Checking a proposed bound for the XXZ model on a triangle

Each site has a spin ½ with Pauli matrices X, Y, Z, and a string is a product of these. A bound on the lowest eigenvalue E₀ is claimed by adding the numbered lines. Is the proof sound, and is the claim true?
  (a) H = −X₁X₂ − Y₁Y₂ − 2X₁X₃ − 2Y₁Y₃ − 2X₂X₃ − 2Y₂Y₃ − Z₁Z₂ + Z₁Z₃ + Z₂Z₃
    (1) −X₁X₂ − Y₁Y₂ − Z₁Z₂ ≥ −1, as the strings commute, and their product keeps the three terms from all being negative
    (2) −2X₁X₃ + Z₂Z₃ − 2Y₂Y₃ ≥ −3, as these anticommute
    (3) −2X₂X₃ − 2Y₁Y₃ ≥ −2√2, as these anticommute
    (4) Z₁Z₃ ≥ −1
    Claim: E₀ ≥ −5 − 2√2
  (b) H = −X₁X₂ − Y₁Y₂ − X₁X₃ − Y₁Y₃ − 2X₂X₃ − 2Y₂Y₃ + Z₁Z₂ + Z₁Z₃ − Z₂Z₃
    (1) −2X₂X₃ − 2Y₂Y₃ − Z₂Z₃ ≥ −3, as one term is frustrated
    (2) −X₁X₂ + Z₁Z₃ ≥ −√2, as these anticommute
    (3) Z₁Z₂ − Y₁Y₃ ≥ −√2, as these anticommute
    (4) −Y₁Y₂ − X₁X₃ ≥ −√2, as these anticommute
    Claim: E₀ ≥ −3 − 3√2
  (c) H = X₁X₂ + Y₁Y₂ + X₁X₃ + Y₁Y₃ + X₂X₃ + Y₂Y₃ + 3Z₁Z₂ + 3Z₁Z₃ + 3Z₂Z₃
    (1) Y₁Y₂ + Y₁Y₃ + Y₂Y₃ ≥ −1, as one term is frustrated
    (2) 3Z₁Z₂ + 3Z₁Z₃ + 3Z₂Z₃ ≥ −3, as one term is frustrated
    (3) X₁X₂ ≥ −1
    (4) X₁X₃ ≥ −1
    (5) X₂X₃ ≥ −1
    Claim: E₀ ≥ −7

Proved bounds are rounded outwards (lower ones down, upper ones up). Percentages come from the rounded numbers as printed.

(a) Line by line:
(1) (−X₁X₂)(−Y₁Y₂) = −Z₁Z₂, so when the first two terms are negative the third is positive. The cheapest term to give up leaves −1.
(2) Z₂Z₃ and Y₂Y₃ commute, and leave the cross term 2(Z₂Z₃)(−2Y₂Y₃) = 4X₂X₃. The square is 9 + 4X₂X₃, so the minimum is −√13, not −3.
(3) (−2X₂X₃ − 2Y₁Y₃)² = 8, so the minimum is −2√2.
(4) (Z₁Z₃)² = 1, so the minimum is −1.
The left sides add up to H. With line (2) corrected, the argument proves only E₀ ≥ −1 − √13 − 2√2 − 1 = −2 − 2√2 − √13 ≥ −8.4340, against the claimed −5 − 2√2 ≈ −7.8284.

For an upper bound, take the state (unnormalized, with Z = 1 on ↑):
  2|↑↑↓⟩ + |↑↓↑⟩ − 3|↑↓↓⟩ + |↓↑↑⟩ − 3|↓↑↓⟩ − 5|↓↓↑⟩ on sites 1, 2 and 3, with ⟨X₁X₂⟩ = ⟨Y₁Y₂⟩ = 20/49, ⟨X₁X₃⟩ = ⟨Y₁Y₃⟩ = ⟨X₂X₃⟩ = ⟨Y₂Y₃⟩ = 34/49, ⟨Z₁Z₂⟩ = 9/49, ⟨Z₁Z₃⟩ = ⟨Z₂Z₃⟩ = −29/49
This gives ⟨H⟩ = −20/49 − 20/49 − 2·(34/49) − 2·(34/49) − 2·(34/49) − 2·(34/49) − 9/49 − 29/49 − 29/49 = −379/49 ≤ −7.7346. That does not contradict the claim.

On any set of mutually anticommuting strings P, Σ⟨P⟩² ≤ 1, because the operator Σ⟨P⟩P has the mean Σ⟨P⟩² and squares to that same number. These inequalities can be added with weights. The weighted sets
  2 × {Y₁Y₂, X₂X₃, Z₁Z₃}
  2 × {X₁X₂, Y₁Y₃, Z₂Z₃}
  1 × {Y₁Y₃, X₂X₃, Z₁Z₂}
  3 × {X₁X₃, Y₂Y₃, Z₁Z₂}
add up to 2⟨X₁X₂⟩² + 2⟨Y₁Y₂⟩² + 3⟨X₁X₃⟩² + 3⟨Y₁Y₃⟩² + 3⟨X₂X₃⟩² + 3⟨Y₂Y₃⟩² + 4⟨Z₁Z₂⟩² + 2⟨Z₁Z₃⟩² + 2⟨Z₂Z₃⟩² ≤ 8. By Cauchy–Schwarz, with each squared coupling divided by its coefficient in that sum,
  ⟨H⟩² ≤ 8·(1/2 + 1/2 + 4/3 + 4/3 + 4/3 + 4/3 + 1/4 + 1/2 + 1/2) = 182/3,
so E₀ ≥ −7.7889. The claim is true, though its proof was not sound.

Hence −7.7889 ≤ E₀ ≤ −7.7346, a gap of 0.70% of the trial energy's depth below the spectrum's mean (at 0). Numerically (uncertified) E₀ ≈ −7.7446, so the lower bound has 82% of the slack.

(b) Line by line:
(1) (−X₂X₃)(−Y₂Y₃) = −Z₂Z₃, so when the first two terms are negative the third is positive. The cheapest term to give up leaves −3.
(2) (−X₁X₂ + Z₁Z₃)² = 2, so the minimum is −√2.
(3) (Z₁Z₂ − Y₁Y₃)² = 2, so the minimum is −√2.
(4) (−Y₁Y₂ − X₁X₃)² = 2, so the minimum is −√2.
The left sides add up to H. So the proof is sound, and E₀ ≥ −3 − 3√2 ≥ −7.2427.

For an upper bound, take the state:
  5|↑↑↓⟩ + 5|↑↓↑⟩ − 3|↑↓↓⟩ + 7|↓↑↑⟩ − 2|↓↑↓⟩ − 2|↓↓↑⟩ on sites 1, 2 and 3, with ⟨X₁X₂⟩ = ⟨X₁X₃⟩ = ⟨Y₁Y₂⟩ = ⟨Y₁Y₃⟩ = 41/58, ⟨Z₁Z₂⟩ = ⟨Z₁Z₃⟩ = −1/2, ⟨X₂X₃⟩ = ⟨Y₂Y₃⟩ = 1/2, ⟨Z₂Z₃⟩ = 0
This gives ⟨H⟩ = −41/58 − 41/58 − 41/58 − 41/58 − 2·(1/2) − 2·(1/2) − 1/2 − 1/2 = −169/29 ≤ −5.8275.

Hence −7.2427 ≤ E₀ ≤ −5.8275, a gap of 24% of the trial energy's depth below the spectrum's mean (at 0). Numerically E₀ ≈ −5.8284, so the lower bound has over 99% of the slack.

(c) Line by line:
(1) (Y₁Y₂)(Y₁Y₃) = Y₂Y₃, so when the first two terms are negative the third is positive. The cheapest term to give up leaves −1.
(2) (Z₁Z₂)(Z₁Z₃) = Z₂Z₃, so when the first two terms are negative the third is positive. The cheapest term to give up leaves −3.
(3) (X₁X₂)² = 1, so the minimum is −1.
(4) (X₁X₃)² = 1, so the minimum is −1.
(5) (X₂X₃)² = 1, so the minimum is −1.
The left sides add up to H. So the proof is sound, and E₀ ≥ −7.

For an upper bound, take the state:
  |↑↓↓⟩ − |↓↓↑⟩ on sites 1, 2 and 3, with ⟨X₁X₂⟩ = ⟨Y₁Y₂⟩ = ⟨Z₁Z₂⟩ = ⟨X₂X₃⟩ = ⟨Y₂Y₃⟩ = ⟨Z₂Z₃⟩ = 0, ⟨X₁X₃⟩ = ⟨Y₁Y₃⟩ = ⟨Z₁Z₃⟩ = −1
This gives ⟨H⟩ = −1 − 1 + 3·(−1) = −5.

Hence −7 ≤ E₀ ≤ −5, a gap of 40% of the trial energy's depth below the spectrum's mean (at 0). Numerically E₀ ≈ −5.0000, so the lower bound has all of the slack.